Quantum free energy of a well with threefold symmetry at T = 1/2

With ħ and Boltzmann's constant 1, H = (p_x² + p_y²)/2 + V on the whole plane, and V = (1/2)x² + (1/2)y² + (1/4)(x² − y² + (1/2)x)² + (1/4)(2xy − (1/2)y)² + (1/4)(x² + y²)². Bound F = −T ln Z, where Z = tr e^(−H/T).

Bounds are rounded outwards (lower ones down, upper ones up), and the gaps between them come from the printed numbers, unless stated otherwise.

Expanded, V = (1/2)x⁴ + x²y² + (1/2)y⁴ + (1/4)x³ − (3/4)xy² + (9/16)x² + (9/16)y².

Take a Gaussian state centred at 0 with covariances [2/7, 0; 0, 2/7] in position and [1, 0; 0, 1] in momentum. By Wick, ⟨x⁴⟩ = 12/49, ⟨x²y²⟩ = 4/49, ⟨y⁴⟩ = 12/49, ⟨x³⟩ = 0, ⟨xy²⟩ = 0, ⟨x²⟩ = 2/7 and ⟨y²⟩ = 2/7, so ⟨H⟩ = 1 + 6/49 + 4/49 + 6/49 + 9/56 + 9/56 = 323/196. The covariances' product has eigenvalues (n + ½)² = 2/7, 2/7, and those Bose occupations give the entropy S = Σ[(n + 1)ln(n + 1) − n ln n] ≈ 0.3026. Any state has ⟨H⟩ − TS ≥ F (Gibbs–Bogoliubov), so F ≤ 1.4967.

Oscillator states |n,m⟩ of frequencies 7/4 and 7/4 have ⟨H⟩ = (12/49)n² + (16/49)nm + (12/49)m² + (629/392)n + (629/392)m + 597/392, whose lowest values are 1.523, 3.372, 3.372, 5.548, 5.712, 5.712. By Peierls's inequality their Boltzmann factors sum to at most Z, so all those with n, m ≤ 17 together give F ≤ 1.4985.

From below, V = (7/8)x² + (7/8)y² − 9/64 + P with P = (1/4)(x² − y² + (1/2)x)² + (1/4)(2xy − (1/2)y)² + (1/4)(x² + y² − 3/4)² ≥ 0. Dropping P lowers every level, and leaves a harmonic well with floor −9/64 and ω² = 7/4, 7/4. The floor plus Σ T ln(2 sinh(ω/2T)), about −0.1406 + 0.6246 + 0.6246, gives F ≥ 1.1086.

Golden–Thompson, tr e^(A+B) ≤ tr e^A e^B, puts F above its classical value: Z ≤ (T/2π) ∫e^(−V/T). The first factor is 0.07958, and interval arithmetic puts the integral at most 1.6549, so F ≥ 1.0136.

Jensen's inequality for paths about their centroid (Feynman–Hibbs) smears V with variance 1/(12T) = 1/6 into (1/2)x⁴ + x²y² + (1/2)y⁴ + (1/4)x³ − (3/4)xy² + (59/48)x² + (59/48)y² + 43/144. The same formula then bounds Z from below, with an integral of at least 0.5741, so F ≤ 1.5430.

Another split, picked for its gap in a larger basis, is V = (5/2)x² + (5/2)y² − 4 + P with P = (1/4)(x² − y² + (1/2)x)² + (1/4)(2xy − (1/2)y)² + (1/4)(x² + y² − 4)². Now keep P, and let Π project on the harmonic well's states of few quanta. The levels of ΠHΠ bound F from above. Replacing P by the smaller PΠ(ΠPΠ)⁻¹ΠP (Bazley–Fox) bounds it from below, and changes only finitely many harmonic levels, so the rest sum exactly. Gaps are relative to the estimated mean energy above V's minimum, Δ ≈ 1.61.
quanta | states | F ≥ | F ≤ | gap/Δ | time
1 | 3 | 1.287 | 1.542 | 16% | <0.01 s
2 | 6 | 1.465 | 1.489 | 1.5% | <0.01 s
4 | 15 | 1.4767 | 1.4783 | 0.099% | <0.01 s
6 | 28 | 1.47726 | 1.47742 | 0.0099% | <0.01 s
8 | 45 | 1.477306 | 1.477321 | 0.00093% | <0.01 s
12 | 91 | 1.4773107 | 1.4773110 | 1.9×10⁻⁵% | 0.02 s
With 15 states the first levels lie in [1.5064, 1.5068], [3.26, 3.29], [3.26, 3.29], [5.24, 5.31], [5.24, 5.31], [5.41, 5.49]. With the first split, 45 states would leave an unrounded gap of 0.029% of Δ.

These are the bounds on F over a range of temperatures, with each simple method's parameters chosen anew.
T | harmonic: F ≥ | classical: F ≥ | 91 states | Gaussian: F ≤ | Peierls: F ≤ | Hibbs: F ≤
1 | 0.607 | 0.850 | [1.156, 1.157] | 1.196 | 1.191 | 1.171
1/2 | 1.108 | 1.013 | [1.477, 1.478] | 1.497 | 1.499 | 1.543
1/4 | 1.179 | 0.810 | [1.506, 1.507] | 1.523 | 1.521 | 1.861
1/8 | 1.182 | 0.562 | [1.506, 1.507] | 1.523 | 1.522 | 3.283